Ising model on the checkerboard lattice, with J₁, J₂ and J₅

The infinite checkerboard lattice consists of the integer points (x, y) with x + y odd, with metric R² = x² + y². Only symmetries that also keep the grid of points with x and y both even count. Each site has a spin σ = ±1, and H = Σ J σᵢσⱼ, counting each pair once, with couplings labelled by symmetry class.

class | R² | example | pairs per site
1 | 2 | (1,0) to (0,1) | 2
2 | 4 | (−1,0) to (1,0) | 1
5 | 16 | (−3,0) to (1,0) | 1

Bound the ground-state energy per site, E₀, for (J₁, J₂, J₅) = (3, −1, 3), (−2, 1, 1), (3, −1, 1) and (−2, −1, 1).

With spatial averages C = ⟨σᵢσⱼ⟩, the energy per site is E = 2J₁C₁ + J₂C₂ + J₅C₅. An inequality that holds in every state of a small cluster can be averaged over all the cluster's symmetry images. That makes it a linear constraint on these moments in any configuration, periodic or not. Below, a, b, c, … are the values on a cluster's sites, in order, and brackets give the classes of their pairs. Each step adds a constraint that the last optimum violates, and minimizes E again. The steps were picked from a wider search, with the final certificate known.

For (3, −1, 3), E = 6C₁ − C₂ + 3C₅. Term by term, E ≥ −10 at the moments (C₁, C₂, C₅) = (−1, 1, −1).
On the straight row a (−1,0), b (1,0), c (3,0) [ab, bc in class 2; ac in 5], ⟨(a−b+c)²⟩ = 3 − 4C₂ + 2C₅ ≥ 1, as the sum is odd, so L₁ = 1 − 2C₂ + C₅ ≥ 0. It was −2 at the last optimum; now linear programming gives E ≥ −9 at (−1, 0, −1).
On the right triangle a (−1,0), b (1,0), c (0,1) [ac, bc in 1; ab in 2], (a+b+c)² ≥ 1 gives L₂ = 1 + 2C₁ + C₂ ≥ 0. It was −1; now E ≥ −6 at (−1/2, 0, −1).
The certificate is E + 6 = 2L₁ + 3L₂ + (1 + C₅), in which no term is negative. From above, a search of periodic cells suggests σ = −1 only where 3x + y ≡ 1, 3 mod 8 (8-site cell). Per cell 12 of 16, 4 of 8 and 8 of 8 pairs are antiparallel, which matches the optimum, so E₀ = −6.
Relative to the ordering energy (a uniformly random configuration’s energy minus this one’s), 6, the gap went 67%, 50%, 0, and dropping one constraint reopens it to 67% (L₁) or 50% (L₂). For general couplings the multipliers are (J₁ − J₂)/2 on L₁, J₁ on L₂ and (J₂ + 2J₅ − J₁)/2 on (1 + C₅). Varying J₅ alone, the proof holds for J₅ ≥ 2. Below 2 the structure is beaten by σ = −1 only where x ≡ 0 mod 2 (2-site cell), with moments (−1, 1, 1).

For (−2, 1, 1), E = −4C₁ + C₂ + C₅. With L₁ and L₂, E ≥ −6 at (1, −1, −1).
On the sites of L₂, (a+b−c)² ≥ 1 gives L₃ = 1 − 2C₁ + C₂ ≥ 0. It was −2; now E ≥ −3 at (1/2, 0, −1).
The certificate is E + 3 = (1/2)L₁ + 2L₃ + (1/2)(1 + C₅). Take σ = −1 only where x − y ≡ 1, 3 mod 8 (8-site cell). Per cell 4 of 16, 4 of 8 and 8 of 8 pairs are antiparallel, which matches the optimum, so E₀ = −3.
Relative to the ordering energy, 3, the gap went 100%, 0, and dropping one constraint reopens it to 33% (L₁) or 100% (L₃). The simpler choice of σ = +1 everywhere has moments (1, 1, 1), so the certificate's nonzero term is 1 + C₅ = 2, and it lies (1/2)·2 = 1 above the lower bound.

For (3, −1, 1), E = 6C₁ − C₂ + C₅. With L₁ to L₃, E ≥ −6 at (−1, 1, 1).
The certificate is E + 6 = L₁ + L₂ + 4(1 + C₁). Take σ = −1 only where x ≡ 0 mod 2 (2-site cell). Per cell 4 of 4, 0 of 2 and 0 of 2 pairs are antiparallel, which matches the optimum, so E₀ = −6.
Relative to the ordering energy, 6, dropping one constraint reopens the gap to 33% (L₁) or 17% (L₂). For general couplings the multipliers are J₅ on L₁, J₂ + 2J₅ on L₂ and 2J₁ − 2J₂ − 4J₅ on (1 + C₁). Varying J₂ alone, the proof holds for −2 ≤ J₂ ≤ 1. Above 1 the structure is beaten by σ = −1 only where 3x + y ≡ 1, 3 mod 8 (8-site cell), with moments (−1/2, 0, −1).

For (−2, −1, 1), E = −4C₁ − C₂ + C₅. With L₁ to L₃, E ≥ −4 at (1, 1, 1).
The certificate is E + 4 = L₁ + L₃ + 2(1 − C₁). Take σ = +1 everywhere. Per cell 0 of 4, 0 of 2 and 0 of 2 pairs are antiparallel, which matches the optimum, so E₀ = −4.
Relative to the ordering energy, 4, dropping one constraint reopens the gap to 50% (L₁) or 25% (L₃). As C₅ = 1 + L₁ + 2L₃ − 4(1 − C₁), and C₅ ≤ 1 always, any configuration within ε of E₀ has 1 − 2ε ≤ C₅ ≤ 1.

The searches whose results were kept took under 0.01 s, with candidate clusters and inequalities already listed.